From DQG towards DQG+T1+T2, one inequality at a time: carbodiimide (HNCNH) with N–H at 1.4 Å, (8e, 8o)

The model geometry is C2, with these bond lengths in Å: each C–N 1.22; N1–H1, N2–H2 0.99. Angles: N1–C–N2 180°, H1–N1–C 126°. Dihedral: H1–N1–N2–H2 −98°. From there N1–H1 and N2–H2 are set to 1.4 Å, the pieces moving rigidly. H is the Coulomb Hamiltonian of 8 electrons in the 8 natural orbitals of a ¹A CASSCF/def2-SVP solution, with 7 inner orbitals (4 a, 3 b) kept full. This finite model is defined by its integrals in double precision, and its lower bounds say nothing about the continuum.

Orbitals (C2 labels; main atomic weights):
1 (b): π(C–N); N 2p 51%, C 2p 36%
2 (a): π(C–N); N 2p 52%, C 2p 32%
3 (b): σ(N–H); N 2p 66%, H 1s 29%
4 (a): σ(N–H); N 2p 67%, H 1s 29%
5 (b): σ*(N–H); H 1s 45%, N 2p 29%
6 (a): σ*(N–H); H 1s 47%, N 2p 29%
7 (b): π*(C–N); N 2p 45%, C 2p 38%
8 (a): π*(C–N); N 2p 45%, C 2p 40%

The determinant Φ with occupations |22220000⟩ lies at −147.6267 hartree. E is H's lowest singlet eigenvalue, in millihartree (mEh) from there, and −E will be called the correlation energy. Starting from the DQG lower bound, how much does each short violated inequality of type T1 or T2 buy?

Energy bounds are rounded outwards (lower ones down, upper ones up). The gaps and percentages that follow come from the printed numbers.

⟨H⟩ is linear in the one- and two-electron density matrices (the moments), so its minimum under conditions that every state obeys is a lower bound, here certified in interval arithmetic. The minimizing moments are called the optimum. With annihilators a, occupations n = a†a and their total N, ⟨B†B⟩ ≥ 0 for any linear combination B of monomials aa (D), a†a† (Q) or a†a (G). For aaa (T1) or a†aa (T2), the three-electron terms cancel in ⟨B†B + BB†⟩ ≥ 0. The moments are spin-invariant, and obey the sum rules ⟨X(N − 8)⟩ = ⟨XS_z⟩ = 0 for X = 1 or a†a.

Full CI (900 ¹A functions) gives a state Ψ with the leading weights |22220000⟩ 0.874, |22111100⟩ 0.020, |21121001⟩ 0.011, |12210110⟩ 0.011, |22200200⟩ 0.0085, |22022000⟩ 0.0083 and occupations 1.953, 1.952, 1.916, 1.914, 0.085, 0.083, 0.049, 0.049. Ψ proves E ≤ −141.352 and is numerically exact, so a lower bound's gap to that is its own slack. DQG gives E ≥ −166.5, a gap of 18% of the correlation energy, and DQG+T1+T2 gives E ≥ −142.474 (0.79%, in 6.6 s). Each step below finds a few monomials that expose a violation in the last optimum, imposes the condition on all their combinations (a small block of its matrix), and minimizes again. Progress is given as a share of the way from DQG to DQG+T1+T2. Moments are uncertified, and those of the DQG optimum include the occupations 1.939, 1.938, 1.905, 1.903, 0.099, 0.097, 0.059, 0.059.

Step 1. The optimum violates T1 on orbitals 1 [π(C–N)], 6 [σ*(N–H)] and 7 [π*(C–N)]. Take B₁ = a₆↓a₆↑a₁↑ and B₂ = a₇↓a₇↑a₁↑ (braces are anticommutators).
rounded mean of | Ψ | DQG
{B₁†, B₁} = n₁↑n₆↑n₆↓ + (1−n₁↑)(1−n₆↑)(1−n₆↓) = 1 − n₁↑ − n₆↑ − n₆↓ + n₁↑n₆↑ + n₁↑n₆↓ + n₆↑n₆↓ | 0.0227 | 0.0221
{B₂†, B₂} = n₁↑n₇↑n₇↓ + (1−n₁↑)(1−n₇↑)(1−n₇↓) | 0.0120 | 0.0019
{B₁†, B₂} = [n₁↑ + (1−n₁↑)]a†₆↑a†₆↓a₇↓a₇↑ = a†₆↑a†₆↓a₇↓a₇↑ | 0.0085 | 0.0117
In the last column the cross term's size exceeds the Cauchy–Schwarz limit √(0.0221×0.0019) = 0.0065. For B = B₁ − 2B₂, ⟨B†B + BB†⟩ = 0.0221 + 4×0.0019 − 4×0.0117 = −0.0171, against 0.0367 in Ψ. Then E ≥ −166.4, up by 0.1, and 0.4% of the way.

Step 2. The optimum violates T1 on orbitals 2 [π(C–N)], 3 [σ(N–H)] and 8 [π*(C–N)]. For B = a₈↑a₃↑a₂↑, {B†, B} = n₂↑n₃↑n₈↑ + (1−n₂↑)(1−n₃↑)(1−n₈↑) = 1 − n₂↑ − n₃↑ − n₈↑ + n₂↑n₃↑ + n₂↑n₈↑ + n₃↑n₈↑ has the mean 0.004 in Ψ, but −0.003 in that optimum. Then E ≥ −166.4, with no visible gain.

Step 3. The optimum violates T1 on orbitals 2 [π(C–N)], 5 [σ*(N–H)] and 8 [π*(C–N)]. Take B₁ = a₅↓a₅↑a₂↑ and B₂ = a₈↓a₈↑a₂↑.
rounded mean of | Ψ | after step 2
{B₁†, B₁} = n₂↑n₅↑n₅↓ + (1−n₂↑)(1−n₅↑)(1−n₅↓) = 1 − n₂↑ − n₅↑ − n₅↓ + n₂↑n₅↑ + n₂↑n₅↓ + n₅↑n₅↓ | 0.0227 | 0.0218
{B₂†, B₂} = n₂↑n₈↑n₈↓ + (1−n₂↑)(1−n₈↑)(1−n₈↓) | 0.0124 | 0.0020
{B₁†, B₂} = [n₂↑ + (1−n₂↑)]a†₅↑a†₅↓a₈↓a₈↑ = a†₅↑a†₅↓a₈↓a₈↑ | 0.0085 | 0.0115
In the last column the cross term's size exceeds the Cauchy–Schwarz limit √(0.0218×0.0020) = 0.0066. For B = B₁ − 2B₂, ⟨B†B + BB†⟩ = 0.0218 + 4×0.0020 − 4×0.0115 = −0.0162, against 0.0383 in Ψ. Then E ≥ −166.4, with no visible gain.

Step 4. The optimum violates T1 on orbitals 1 [π(C–N)], 3, 4 [σ(N–H)], 6 [σ*(N–H)] and 7 [π*(C–N)]. Take B₁ = a₇↑a₃↑a₁↑ and B₂ = a₆↑a₄↑a₃↑.
rounded mean of | Ψ | after step 3
{B₁†, B₁} = n₁↑n₃↑n₇↑ + (1−n₁↑)(1−n₃↑)(1−n₇↑) = 1 − n₁↑ − n₃↑ − n₇↑ + n₁↑n₃↑ + n₁↑n₇↑ + n₃↑n₇↑ | 0.0121 | 0.0109
{B₂†, B₂} = n₃↑n₄↑n₆↑ + (1−n₃↑)(1−n₄↑)(1−n₆↑) | 0.0130 | 0.0041
{B₁†, B₂} = −[n₃↑ + (1−n₃↑)]a†₁↑a†₇↑a₆↑a₄↑ = −a†₁↑a†₇↑a₆↑a₄↑ | 0.0096 | 0.0099
In the last column the cross term's size exceeds the Cauchy–Schwarz limit √(0.0109×0.0041) = 0.0067. For B = B₁ − B₂, ⟨B†B + BB†⟩ = 0.0109 + 0.0041 − 2×0.0099 = −0.0048, against 0.0059 in Ψ. Then E ≥ −166.3, up by 0.1, and 0.8% of the way.

Step 5. The optimum violates T1 on orbitals 2 [π(C–N)], 3 [σ(N–H)], 5, 6 [σ*(N–H)] and 8 [π*(C–N)]. Take B₁ = a₈↑a₆↑a₃↑ and B₂ = a₈↑a₅↑a₂↑.
rounded mean of | Ψ | after step 4
{B₁†, B₁} = n₃↑n₆↑n₈↑ + (1−n₃↑)(1−n₆↑)(1−n₈↑) = 1 − n₃↑ − n₆↑ − n₈↑ + n₃↑n₆↑ + n₃↑n₈↑ + n₆↑n₈↑ | 0.0198 | 0.0114
{B₂†, B₂} = n₂↑n₅↑n₈↑ + (1−n₂↑)(1−n₅↑)(1−n₈↑) | 0.0050 | −0.0007
{B₁†, B₂} = [n₈↑ + (1−n₈↑)]a†₃↑a†₆↑a₅↑a₂↑ = a†₃↑a†₆↑a₅↑a₂↑ | −0.0019 | −0.0049
The last column's −0.0007 for B₂ is already impossible, and the cross term makes it worse. For B = B₁ + 2B₂, ⟨B†B + BB†⟩ = 0.0114 − 4×0.0007 − 4×0.0049 = −0.0110, against 0.0322 in Ψ. Then E ≥ −166.3, with no visible gain.

Step 6. The optimum violates T1 on orbitals 2 [π(C–N)], 3 [σ(N–H)], 5, 6 [σ*(N–H)] and 8 [π*(C–N)]. Take B₁ = a₆↑a₅↑a₃↑ and B₂ = a₈↑a₆↑a₂↑.
rounded mean of | Ψ | after step 5
{B₁†, B₁} = n₃↑n₅↑n₆↑ + (1−n₃↑)(1−n₅↑)(1−n₆↑) = 1 − n₃↑ − n₅↑ − n₆↑ + n₃↑n₅↑ + n₃↑n₆↑ + n₅↑n₆↑ | 0.0131 | 0.0100
{B₂†, B₂} = n₂↑n₆↑n₈↑ + (1−n₂↑)(1−n₆↑)(1−n₈↑) | 0.0115 | 0.0030
{B₁†, B₂} = −[n₆↑ + (1−n₆↑)]a†₃↑a†₅↑a₈↑a₂↑ = −a†₃↑a†₅↑a₈↑a₂↑ | 0.0098 | 0.0085
In the last column the cross term's size exceeds the Cauchy–Schwarz limit √(0.0100×0.0030) = 0.0055. For B = B₁ − B₂, ⟨B†B + BB†⟩ = 0.0100 + 0.0030 − 2×0.0085 = −0.0040, against 0.0050 in Ψ. Then E ≥ −166.2, up by 0.1, and 1.2% of the way.

Step 7. The optimum violates T1 on orbitals 1 [π(C–N)], 4 [σ(N–H)], 5 [σ*(N–H)] and 7 [π*(C–N)]. Take B₁ = a₅↑a₄↑a₁↑ and B₂ = a₇↑a₄↑a₁↑.
rounded mean of | Ψ | after step 6
{B₁†, B₁} = n₁↑n₄↑n₅↑ + (1−n₁↑)(1−n₄↑)(1−n₅↑) = 1 − n₁↑ − n₄↑ − n₅↑ + n₁↑n₄↑ + n₁↑n₅↑ + n₄↑n₅↑ | 0.0269 | 0.0250
{B₂†, B₂} = n₁↑n₄↑n₇↑ + (1−n₁↑)(1−n₄↑)(1−n₇↑) | 0.0041 | 0.0001
{B₁†, B₂} = [n₁↑n₄↑ − (1−n₁↑)(1−n₄↑)]a†₅↑a₇↑ = −(1 − n₁↑ − n₄↑)a†₅↑a₇↑ | 0.0031 | 0.0079
In the last column the cross term's size exceeds the Cauchy–Schwarz limit √(0.0250×0.0001) = 0.0016. For B = B₁ − 3B₂, ⟨B†B + BB†⟩ = 0.0250 + 9×0.0001 − 6×0.0079 = −0.0215, against 0.0452 in Ψ. Then E ≥ −166.2, with no visible gain.

Step 8. The optimum violates T2 on orbitals 2 [π(C–N)], 3, 4 [σ(N–H)], 5 [σ*(N–H)] and 8 [π*(C–N)]. Take B₁ = a†₅↓a₃↑a₂↑, B₂ = a†₂↓a₈↑a₂↑ and B₃ = a†₄↓a₈↑a₂↑.
rounded mean of | Ψ | after step 7
{B₁†, B₁} = n₂↑n₃↑(1−n₅↓) + (1−n₂↑)(1−n₃↑)n₅↓ = n₅↓ + n₂↑n₃↑ − n₂↑n₅↓ − n₃↑n₅↓ | 0.9202 | 0.9415
{B₂†, B₂} = n₂↑(1−n₂↓)n₈↑ + (1−n₂↑)n₂↓(1−n₈↑) | 0.0162 | 0.0064
{B₃†, B₃} = n₂↑(1−n₄↓)n₈↑ + (1−n₂↑)n₄↓(1−n₈↑) | 0.0133 | 0.0043
{B₁†, B₂} = −[n₂↑ + (1−n₂↑)]a†₂↓a†₃↑a₈↑a₅↓ = −a†₂↓a†₃↑a₈↑a₅↓ | 0.0606 | 0.0747
{B₁†, B₃} = [n₂↑ + (1−n₂↑)]a†₃↑a†₄↓a₈↑a₅↓ = a†₃↑a†₄↓a₈↑a₅↓ | −0.0028 | −0.0166
{B₂†, B₃} = −[n₂↑n₈↑ − (1−n₂↑)(1−n₈↑)]a†₄↓a₂↓ = (1 − n₂↑ − n₈↑)a†₄↓a₂↓ | 0.0009 | 0.0041
For B = B₁ − 8B₂ + 6B₃, the last column gives ⟨B†B + BB†⟩ = 0.9415 + 64×0.0064 + 36×0.0043 − 16×0.0747 − 12×0.0166 − 96×0.0041 = −0.2821, against 1.3462 in Ψ. Then E ≥ −166.1, up by 0.1, and 1.7% of the way.

Some later steps, taken in the same way:
step | type | the block's lowest eigenvalue | E ≥ | of the way | gap over −E
10 | T1 | −0.0035 | −165.9 | 2.5% | 17%
15 | T1 | −0.0019 | −165.7 | 3.3% | 17%
20 | T1 | −0.0022 | −165.6 | 3.7% | 17%
30 | T1 | −0.00072 | −165.3 | 5.0% | 17%
40 | T1 | −0.0012 | −164.9 | 6.7% | 17%

At step 10, withdrawing the block of step 1, 2, 3, 4, 5, 6, 7 or 8 would cost under 0.1, under 0.1, under 0.1, under 0.1, under 0.1, 0.1, under 0.1 or 0.1 mEh. After step 40, the whole matrices still have an eigenvalue of −0.015 in T1 and −0.026 in T2.